Temple and Schur bounds for Cu₄Fe as a 5-site fragment of the triangular lattice

Site 1 is Fe³⁺ (s = 5/2); sites 2, 3, 4, 5 are Cu²⁺ (s = 1/2). H = Σ J Sᵢ·Sⱼ over 5 bonds (model values, cm⁻¹):
J = 110 on 3–4
J = 100 on 4–5
J = 70 on 2–3
J = 60 on 1–3, 1–4
Bound E(S), the lowest energy of total spin S, and find the ground state's spin.

Bounds are rounded outwards (lower ones down, upper ones up), and the squared elements w and the terms of Schur's sum are rounded up. Errors and differences come from the printed numbers.

With S(…) summing spins, H is H₀ = 60 S₁·S₃ + 60 S(1,3,5)·S₄ plus V = 70 S₂·S₃ + 50 S₃·S₄ + 40 S₄·S₅. If S(1,3), S(1,3,5) and S(1,3,4,5) have spins a, b and c, H₀ has Kambe's levels ε = 30 a(a+1) − 30 b(b+1) + 30 c(c+1) − 307.5. Piece by piece,
  10 S₃·S(2,4) ≥ −10×(1/2)×(1 + 1) = −10
  40 S₄·S(3,5) ≥ −40×(1/2)×(1 + 1) = −40
  60 S₂·S₃ ≥ −60×(1/2)×(1/2 + 1) = −45
Pairs in several pieces get their full J: 60 + 10 = 70 on 2–3; 40 + 10 = 50 on 3–4. So V ≥ −10 − 40 − 45 = −95.

By Weyl, a sector's nth level is at least its nth ε − 95; ρ is this bound for n = 2. Its first Kambe state has ⟨H⟩ = η ≥ E, where each bond of V adds J × projection factors × the dot product of the groups it joins. V's squared elements w to other states follow from 6j symbols, and only nonzero ones are listed. Temple gives E ≥ η − Σw/(ρ − η) if η < ρ. The Schur complement gives E ≥ L if L < ρ and Σ w/(ε − 95 − L) ≤ η − L.

S = 5/2, 6 multiplets: (a, b, c) = (2, 5/2, 2) at ε = −210, (2, 3/2, 2) at −60, (3, 7/2, 3) at −60, (3, 5/2, 2) at −30, …
  η = −210 + 70×(−7/45) + 50×(−2/15)×(−7/4) + 40×(1/5)×(−7/4) = −2009/9, between −223.23 and −223.22, and ρ = −155.
  To (2, 3/2, 2) at −60: w = (70 + 6×50 + 36×40)²×1/5400 < 606.7
  To (3, 7/2, 3) at −60: w = 70²×25/108 < 1135
  To (3, 5/2, 2) at −30: w = (2×70 − 3×50)²×7/6480 < 0.1081
  To (2, 5/2, 3) at −30: w = 70²×7/1620 < 21.18
  To (3, 5/2, 3) at 150: w = 70²×1/1296 < 3.781
  Temple: E ≥ −223.23 − 1766.7691/68.22 ≥ −249.2.
  Schur: L = −243.2 works, as 606.7/88.2 + 1135/88.2 + 0.1081/118.2 + 21.18/118.2 + 3.781/298.2 ≤ 6.88 + 12.87 + 0.01 + 0.18 + 0.02 = 19.96 ≤ 19.97.

S = 3/2, 4 multiplets: (a, b, c) = (2, 5/2, 2) at ε = −210, (2, 3/2, 1) at −180, (2, 3/2, 2) at −60, (3, 5/2, 2) at −30.
  η = −210 + 70×(−7/45)×(−3/2) + 50×(−2/15)×(−7/4) + 40×(1/5)×(−7/4) = −196, and ρ = −275.
  To (2, 3/2, 1) at −180: w = 70²×1/160 = 30.625
  To (2, 3/2, 2) at −60: w = (70 − 4×50 − 24×40)²×1/2400 < 495.1
  To (3, 5/2, 2) at −30: w = (70 + 50)²×7/720 = 140
  Temple fails, as η ≥ ρ.
  Schur: L = −275.5 works, as 30.625/0.5 + 495.1/120.5 + 140/150.5 ≤ 61.25 + 4.11 + 0.94 = 66.3 ≤ 79.5.

S = 1/2, 1 multiplet: (a, b, c) = (2, 3/2, 1) at ε = −180.
  η = −180 + 70×(−1/4)×(−1) + 50×(−1/5)×(−5/4) + 40×(−1/5)×(−5/4) = −140, which is E.

Diagonalization certifies −236.73 ≤ E(5/2) ≤ −236.72. Errors from that upper end, relative to η − E ≈ −223.22 + 236.72 = 13.5, with Schur and Ritz keeping the lowest Kambe states exactly:
  Weyl: ≥ −305 (506%)
  Temple: ≥ −249.2 (92%)
  1 state: ≥ −243.2 (48%), ≤ −223.22 (100%)
  3 states: ≥ −236.89 (1.3%), ≤ −236.29 (3.2%)
  5 states: ≥ −236.83 (0.81%), ≤ −236.35 (2.7%)

For other spins Weyl gives E(7/2) ≥ −155 from (3, 7/2, 3), E(9/2) ≥ 85 from (3, 7/2, 4). That leaves S = 3/2 and 5/2 open. With every sector diagonalized, E(5/2) ≤ −236.72 and any other spin has E ≥ −202.9, so 5/2 is lowest, by at least 33.82 cm⁻¹.